Smearing bounds for an electron gas

Point charges Z fill space on a rigid background of charge density −3/(4πr_s³), with Coulomb forces, in Hartree units. We bound the ground-state energy per particle, ε, at r_s = 0.5, 5, 15 and 60.

Species | Fixed share | Z | Principal masses | Statistics
A | 1 | 1 | 1, 1, 5 | Fermi, eight flavours

Bounds are rounded outwards (lower ones down, upper ones up) unless marked "about". Gaps come from the printed numbers.

Following Lieb and Narnhofer, smear each charge over a radius R, with a share Q(y) of it within yR. By Newton's theorem that lowers the repulsion, and with the self-energies Z²α/R added the electrostatic energy is positive. Here α = (1 + ∫₀¹Q²/y² dy)/2. The background costs ZβR²/(2r_s³) more, with β = ∫₀¹y² dQ. The best R = r_s∛(Zα/β) bounds the potential energy by −cZ^(5/3)/r_s, where c = (3/2)∛(α²β).

(a) The density ∝ (1 + 3y²)(1 − y³) has Q = (40/47)y³ + (72/47)y⁵ − (20/47)y⁶ − (45/47)y⁸, so Q²/y² = (1600/2209)y⁴ + (5760/2209)y⁶ − (1600/2209)y⁷ + (5184/2209)y⁸ − (6480/2209)y⁹ + (400/2209)y¹⁰ − (6480/2209)y¹¹ + (1800/2209)y¹² + (2025/2209)y¹⁴. Then 2α = 1 + 320/2209 + 5760/15463 − 200/2209 + 576/2209 − 648/2209 + 400/24299 − 540/2209 + 1800/28717 + 135/2209 = 2852532/2211209, and β = 24/47 + 360/329 − 15/47 − 36/47 = 171/329. So ∛(α/β) = 1.075 and c ≤ 0.9004.

(b) The density ∝ (1 + 3y³)(1 − y⁴)/y² has Q = (40/47)y + (30/47)y⁴ − (8/47)y⁵ − (15/47)y⁸, so Q²/y² = 1600/2209 + (2400/2209)y³ − (640/2209)y⁴ + (900/2209)y⁶ − (1680/2209)y⁷ + (64/2209)y⁸ − (900/2209)y¹⁰ + (240/2209)y¹¹ + (225/2209)y¹⁴. Then 2α = 1 + 1600/2209 + 600/2209 − 128/2209 + 900/15463 − 210/2209 + 64/19881 − 900/24299 + 20/2209 + 15/2209 = 2882786/1530837, and β = 40/141 + 20/47 − 40/329 − 12/47 = 328/987. So ∛(α/β) = 1.415 and c ≤ 0.9982.

(c) The density ∝ (1 + 3y)(1 − y)² has Q = 4y³ + 3y⁴ − 12y⁵ + 6y⁶, so Q²/y² = 16y⁴ + 24y⁵ − 87y⁶ − 24y⁷ + 180y⁸ − 144y⁹ + 36y¹⁰. Then 2α = 1 + 16/5 + 4 − 87/7 − 3 + 20 − 72/5 + 36/11 = 633/385, and β = 12/5 + 2 − 60/7 + 9/2 = 23/70. So ∛(α/β) = 1.358 and c ≤ 0.9084.

The uniform ball has α = β = 3/5 and c = 9/10, the best of these. Ideal Fermi seas, with the masses' geometric mean, bound the kinetic energy by about 0.25644/r_s². From above, fermions take the best of a Fermi sea, a polarized one and a polarized determinant of Gaussians on a bcc lattice.

r_s | 0.5 | 5 | 15 | 60
ε ≥, (a) | −0.776 | −0.1699 | −0.05889 | −0.01494
ε ≥, (b) | −0.971 | −0.1894 | −0.06541 | −0.01657
ε ≥, (c) | −0.792 | −0.1715 | −0.05943 | −0.01507
ε ≥, uniform balls | −0.775 | −0.1698 | −0.05887 | −0.01493
ε ≤ | 0.480 (sea) | −0.0682 (polarized) | −0.03766 (crystal) | −0.01216 (crystal)
best gap/(0.9/r_s) | 70% | 56% | 35% | 18%